Six spin-polarized electrons on Haldane's sphere at 2l = 9 with V₁ repulsion

N = 6 spin-polarized electrons share the 10 orbitals of one Landau level on a sphere, a finite shell with l = 9/2. That is the value 2l = 2 N − 3 of the Moore–Read ν = 1/2 state. With n_m the number of pairs of angular momentum 2l − m (m odd), and Haldane's pseudopotentials V_m as coefficients,
H = n₁.
Bound the ground-state energy E.

After allowing for any numerical error, bounds are rounded outwards (lower ones down, upper ones up), and the certificate's constant down. Gaps come from the printed numbers.

The 5 numbers n_m ≥ 0 sum to 15. Spread evenly over the pair states they give 5.66667, the mean energy of all 210 states. The occupations 1100011110 of the L_z orbitals give E ≤ 4.48672. An unrestricted determinant (70 ms) gives E ≤ 4.23710. The best vector in 18 occupation states (10 ms) gives E ≤ 3.40001. Gaps to the best upper bound are given as shares of the 2.26666 gained below that mean.

Minimizing ⟨H⟩ over mean n_m, under conditions that every state obeys, bounds E from below. The rank-k density multipole has the square G_k = 6 + 2 Σ R_k(m) n_m ≥ 0, where the 6j symbol in R_k(m) = 10(−1)^m{9/2 9/2 9−m; 9/2 9/2 k} makes it a polynomial in x = (9 − m)(10 − m)/49.5 − 1: R₁ = x, R₂ = (99 x² + 2 x − 33)/64. The four holes form h_m = n_m − (1/5) w_m ≥ 0 pairs in a channel of w_m states, so n₁ ≥ 17/5, n₃ ≥ 13/5, n₅ ≥ 9/5 and so on.
The G_k with k ≤ 1 leave the bound at the trivial 0.
With G₁ and G₂ alone, the minimum 2.20000 has n₁ = 2.2, n₃ = 363/35 and n₉ = 17/7, where R₂ ≈ −0.182, −0.485, 1.000 and G₁ = G₂ = 0. Dually, with rounded multipliers, every V_m ≥ 0.5499 + 1.2833 R₁ + 0.7333 R₂, and Σ R_k n_m ≥ −3, so E ≥ 15·0.5499 − 3·2.0166 ≥ 2.19870.
With G₁, …, G₅ alone, the minimum 2.31111 has n₁ = 104/45, n₃ = 451/45, n₇ = 10/9 and n₉ = 14/9, where R₅ ≈ −0.238, −0.121, 0.288, −1.000 and G₁ = G₂ = G₅ = 0. Dually, again with rounded multipliers, every V_m ≥ 0.5843 + 1.2759 R₁ + 0.7835 R₂ + 0.0919 R₅, so E ≥ 15·0.5843 − 3·2.1513 ≥ 2.31060.
With G₁, …, G₆ alone, the minimum 2.40095 has n₁ ≈ 2.400958, n₃ ≈ 9.64, n₅ ≈ 0.553, n₇ = 15/17 and n₉ ≈ 1.53, where R₆ ≈ −0.087, −0.425, 0.382, −0.485, 1.000 and G₁ = G₂ = G₅ = G₆ = 0.
With G₁, …, G₈ alone, the minimum 2.73073 has n₁ ≈ 2.730736, n₃ ≈ 8.34, n₅ ≈ 1.97, n₇ ≈ 1.30 and n₉ ≈ 0.664, where R₇ ≈ −0.021, −0.288, −0.258, 0.485, −1.000 and G₁ = G₂ = G₆ = G₇ = 0.
Each row gives the bound, and the multipole that its minimum violates most, both from unrounded n_m.
conditions | E ≥ | gap | worst multipole | time
G_k, k ≤ 1 | 0.00000 | 150% | G₂ = −6.9 | <1 ms
G_k, k ≤ 2 | 2.20000 | 53% | G₇ = −4.9 | <1 ms
G_k, k ≤ 3 | 2.20000 | 53% | G₇ = −4.9 | <1 ms
G_k, k ≤ 4 | 2.20000 | 53% | G₇ = −4.9 | <1 ms
G_k, k ≤ 5 | 2.31111 | 48% | G₇ = −1.9 | <1 ms
G_k, k ≤ 6 | 2.40095 | 44% | G₇ = −2.1 | <1 ms
G_k, k ≤ 8 | 2.73073 | 30% | all ≥ 0 | <1 ms
all G_k, holes | 3.40000 | 0.00044% | all ≥ 0 | 1 ms

A rounded certificate for the full linear program subtracts
h₁
from H, leaving the constant 3.4000000 and pair energies ≥ 0.0000000. So E ≥ 0 + 3.4000000 ≥ 3.40000.

In all, 3.40000 ≤ E ≤ 3.40001.

The mean n_m at each optimum, and the structure factor from all the unrounded n_m (uncertified):
m | x | spread evenly | linear program | best trial
1 | 0.45 | 5.67 | 3.40 | 3.40
3 | −0.15 | 4.33 | 7.59 | 6.68
5 | −0.60 | 3.00 | 2.41 | 2.99
7 | −0.88 | 1.67 | 1.00 | 1.47
9 | −1.00 | 0.33 | 0.61 | 0.45
G_k/6 for k = 1, …, 9, linear program: 0.16, 0, 0.92, 1.36, 0.33, 0.17, 0, 0.57, 0.49.
Best trial: 0.00, 0.20, 0.94, 1.11, 0.47, 0.25, 0.16, 0.43, 0.43.

With the same H and other fluxes:
2l | E ≥ | E ≤
7 | 6.50000 | 6.50001
8 | 5.00000 | 5.00001
9 | 3.40000 | 3.40001
10 | 1.88168 | 2.83340
The cusp E(8) + E(10) − 2E(9) lies between 0.08166 and 1.03341, so it is positive.